The order of levels in a quadratic-plus-quartic potential in three dimensions

(a) A particle in three dimensions has H = −∇² + V with V = r⁴/2 + r²/2 (ħ²/2m = 1). Let E(n, ℓ) be the level with n radial nodes and angular momentum ℓ ≥ 0. Place E(1, 0) among the nodeless levels E(0, ℓ).
(b) As in (a), with V = r⁴/2 + 4r².
(c) As in (a), with V = r⁴/2 + 9r².

Bounds are rounded outwards (lower ones down, upper ones up). Percentages come from the rounded numbers as printed.

(a) Sector ℓ = 0. Here ∇²ψ = ψ″ + 2ψ′/r, with weight r². The harmonic potential V₀ = 9r²/4 has levels eₙ = (3/2)(4n + 3). Since
  V − V₀ + 49/32 = r⁴/2 − 7r²/4 + 49/32 = (1/2)(r² − 7/4)² ≥ 0
min–max gives E(1, 0) ≥ 21/2 − 49/32 = 287/32.

Take φ = e^(−5r²/6) and the orthogonal χ = (r² − 9/10)φ. Matrix elements are taken as (g, Hh) = ∫(g′h′ + Vgh). Averaging over the normalized φ², ⟨rⁿ⁺²⟩/⟨rⁿ⟩ = 3(n + 3)/10, so ⟨r²⟩ = 9/10, ⟨r⁴⟩ = 27/20, ⟨r⁶⟩ = 567/200 and ⟨r⁸⟩ = 15309/2000. Then
  (φ, Hφ) = ⟨r⁴/2 + 59r²/18⟩ = 27/40 + 59/20 = 29/8
  (φ, Hχ) = ⟨r⁶/2 + 509r⁴/180 − 377r²/60⟩ = 567/400 + 1527/400 − 1131/200 = −21/50
  (χ, Hχ) = ⟨r⁸/2 + 107r⁶/45 − 7297r⁴/600 + 2531r²/200⟩ = 15309/4000 + 6741/1000 − 65673/4000 + 22779/2000 = 11079/2000
  ‖χ‖² = ⟨r⁴ − 9r²/5 + 81/100⟩ = 27/20 − 81/50 + 81/100 = 27/50
The Ritz values solve (E − 29/8)(E − 1231/120) = 49/150, so E(0, 0) ≤ 833/120 − √((199/60)² + 49/150) < 3.58 and E(1, 0) ≤ 833/120 + √((199/60)² + 49/150) < 10.31.

Sector ℓ = 1, where ψ = rf(r) times a harmonic and the weight is r⁴. The state f = e^(−ar²/2) has ⟨rⁿ⁺²⟩/⟨rⁿ⟩ = (n + 5)/(2a), and kinetic energy 5a/2. So ⟨H⟩ = 5a/2 + 35/(8a²) + 5/(4a), which has a minimum near a = 1.63, and a = 3/2 gives E(0, 1) ≤ 15/4 + 35/18 + 5/6 = 235/36 < 6.53.

Sector ℓ = 3, where ψ = r³f(r) times a harmonic and the weight is r⁸. Here H ≥ inf U with U = V + div W − W² and div W = W′ + 8W/r. For W = 5r/3,
  div W = 15 and W² = 25r²/9
  U = r⁴/2 − 41r²/18 + 15
  U − 99/8 = r⁴/2 − 41r²/18 + 21/8 = (1/2)(r² − 41/18)² + 5/162 ≥ 0
so E(0, 3) ≥ 99/8 > 12.37.

So E(0, 1) < E(1, 0) < E(0, 3), with 8.96 ≤ E(1, 0) ≤ 10.31, a width of 20% of its numerical height above E(0, 0). These bounds don't place E(0, 2). Numerically (uncertified), E(1, 0) ≈ 10.201, E(0, 0) ≈ 3.557, E(0, 1) ≈ 6.451, E(0, 2) ≈ 9.649 and E(0, 3) ≈ 13.101.

(b) Sector ℓ = 0. Here ∇²ψ = ψ″ + 2ψ′/r, with weight r². The harmonic potential V₀ = 49r²/9 has levels eₙ = (7/3)(4n + 3). Since
  V − V₀ + 169/162 = r⁴/2 − 13r²/9 + 169/162 = (1/2)(r² − 13/9)² ≥ 0
min–max gives E(1, 0) ≥ 49/3 − 169/162 = 2477/162.

Take φ = e^(−5r²/4) and the orthogonal χ = (r² − 3/5)φ. Averaging over the normalized φ², ⟨rⁿ⁺²⟩/⟨rⁿ⟩ = (n + 3)/5, so ⟨r²⟩ = 3/5, ⟨r⁴⟩ = 3/5, ⟨r⁶⟩ = 21/25 and ⟨r⁸⟩ = 189/125. Then
  (φ, Hφ) = ⟨r⁴/2 + 41r²/4⟩ = 3/10 + 123/20 = 129/20
  (φ, Hχ) = ⟨r⁶/2 + 199r⁴/20 − 223r²/20⟩ = 21/50 + 597/100 − 669/100 = −3/10
  (χ, Hχ) = ⟨r⁸/2 + 193r⁶/20 − 553r⁴/25 + 1369r²/100⟩ = 189/250 + 4053/500 − 1659/125 + 4107/500 = 951/250
  ‖χ‖² = ⟨r⁴ − 6r²/5 + 9/25⟩ = 3/5 − 18/25 + 9/25 = 6/25
The Ritz values solve (E − 129/20)(E − 317/20) = 3/8, so E(0, 0) ≤ 223/20 − √((47/10)² + 3/8) < 6.42 and E(1, 0) ≤ 223/20 + √((47/10)² + 3/8) < 15.89.

Sector ℓ = 1, where ψ = rf(r) times a harmonic and the weight is r⁴. The state f = e^(−ar²/2) has ⟨rⁿ⁺²⟩/⟨rⁿ⟩ = (n + 5)/(2a), and kinetic energy 5a/2. So ⟨H⟩ = 5a/2 + 35/(8a²) + 10/a, which has a minimum near a = 2.34, and a = 5/2 gives E(0, 1) ≤ 25/4 + 7/10 + 4 = 219/20 = 10.95.

Sector ℓ = 3, where ψ = r³f(r) times a harmonic and the weight is r⁸. Here H ≥ inf U with U = V + div W − W² and div W = W′ + 8W/r. For W = 5r/2,
  div W = 45/2 and W² = 25r²/4
  U = r⁴/2 − 9r²/4 + 45/2
  U − 639/32 = r⁴/2 − 9r²/4 + 81/32 = (1/2)(r² − 9/4)² ≥ 0
so E(0, 3) ≥ 639/32 > 19.96.

So E(0, 1) < E(1, 0) < E(0, 3), with 15.29 ≤ E(1, 0) ≤ 15.89, a width of 6.3% of its numerical height above E(0, 0). These bounds don't place E(0, 2). Numerically (uncertified), E(1, 0) ≈ 15.857, E(0, 0) ≈ 6.408, E(0, 1) ≈ 10.916, E(0, 2) ≈ 15.589 and E(0, 3) ≈ 20.415.

(c) Sector ℓ = 0. Here ∇²ψ = ψ″ + 2ψ′/r, with weight r². The harmonic potential V₀ = 256r²/25 has levels eₙ = (16/5)(4n + 3). Since
  V − V₀ + 25/32 = r⁴/2 − 31r²/25 + 25/32 = (1/2)(r² − 5/4)² + r²/100 ≥ 0
min–max gives E(1, 0) ≥ 112/5 − 25/32 = 3459/160.

Take φ = e^(−13r²/8) and the orthogonal χ = (r² − 6/13)φ. Averaging over the normalized φ², ⟨rⁿ⁺²⟩/⟨rⁿ⟩ = 2(n + 3)/13, so ⟨r²⟩ = 6/13, ⟨r⁴⟩ = 60/169, ⟨r⁶⟩ = 840/2197 and ⟨r⁸⟩ = 15120/28561. Then
  (φ, Hφ) = ⟨r⁴/2 + 313r²/16⟩ = 30/169 + 939/104 = 12447/1352
  (φ, Hχ) = ⟨r⁶/2 + 4021r⁴/208 − 1615r²/104⟩ = 420/2197 + 60315/8788 − 4845/676 = −495/4394
  (χ, Hχ) = ⟨r⁸/2 + 3973r⁶/208 − 20923r⁴/676 + 9577r²/676⟩ = 7560/28561 + 417165/57122 − 313845/28561 + 28731/4394 = 89049/28561
  ‖χ‖² = ⟨r⁴ − 12r²/13 + 36/169⟩ = 60/169 − 72/169 + 36/169 = 24/169
The Ritz values solve (E − 12447/1352)(E − 29683/1352) = 81675/913952, so E(0, 0) ≤ 21065/1352 − √((4309/676)² + 81675/913952) < 9.20 and E(1, 0) ≤ 21065/1352 + √((4309/676)² + 81675/913952) < 21.97.

Sector ℓ = 1, where ψ = rf(r) times a harmonic and the weight is r⁴. The state f = e^(−ar²/2) has ⟨rⁿ⁺²⟩/⟨rⁿ⟩ = (n + 5)/(2a), and kinetic energy 5a/2. So ⟨H⟩ = 5a/2 + 35/(8a²) + 45/(2a), which has a minimum near a = 3.18, and a = 3 gives E(0, 1) ≤ 15/2 + 35/72 + 15/2 = 1115/72 < 15.49.

Sector ℓ = 3, where ψ = r³f(r) times a harmonic and the weight is r⁸. Here H ≥ inf U with U = V + div W − W² and div W = W′ + 8W/r. For W = 13r/4,
  div W = 117/4 and W² = 169r²/16
  U = r⁴/2 − 25r²/16 + 117/4
  U − 28 = r⁴/2 − 25r²/16 + 5/4 = (1/2)(r² − 25/16)² + 15/512 ≥ 0
so E(0, 3) ≥ 28.

So E(0, 1) < E(1, 0) < E(0, 3), with 21.61 ≤ E(1, 0) ≤ 21.97, a width of 2.8% of its numerical height above E(0, 0). These bounds don't place E(0, 2). Numerically (uncertified), E(1, 0) ≈ 21.956, E(0, 0) ≈ 9.199, E(0, 1) ≈ 15.456, E(0, 2) ≈ 21.809 and E(0, 3) ≈ 28.254.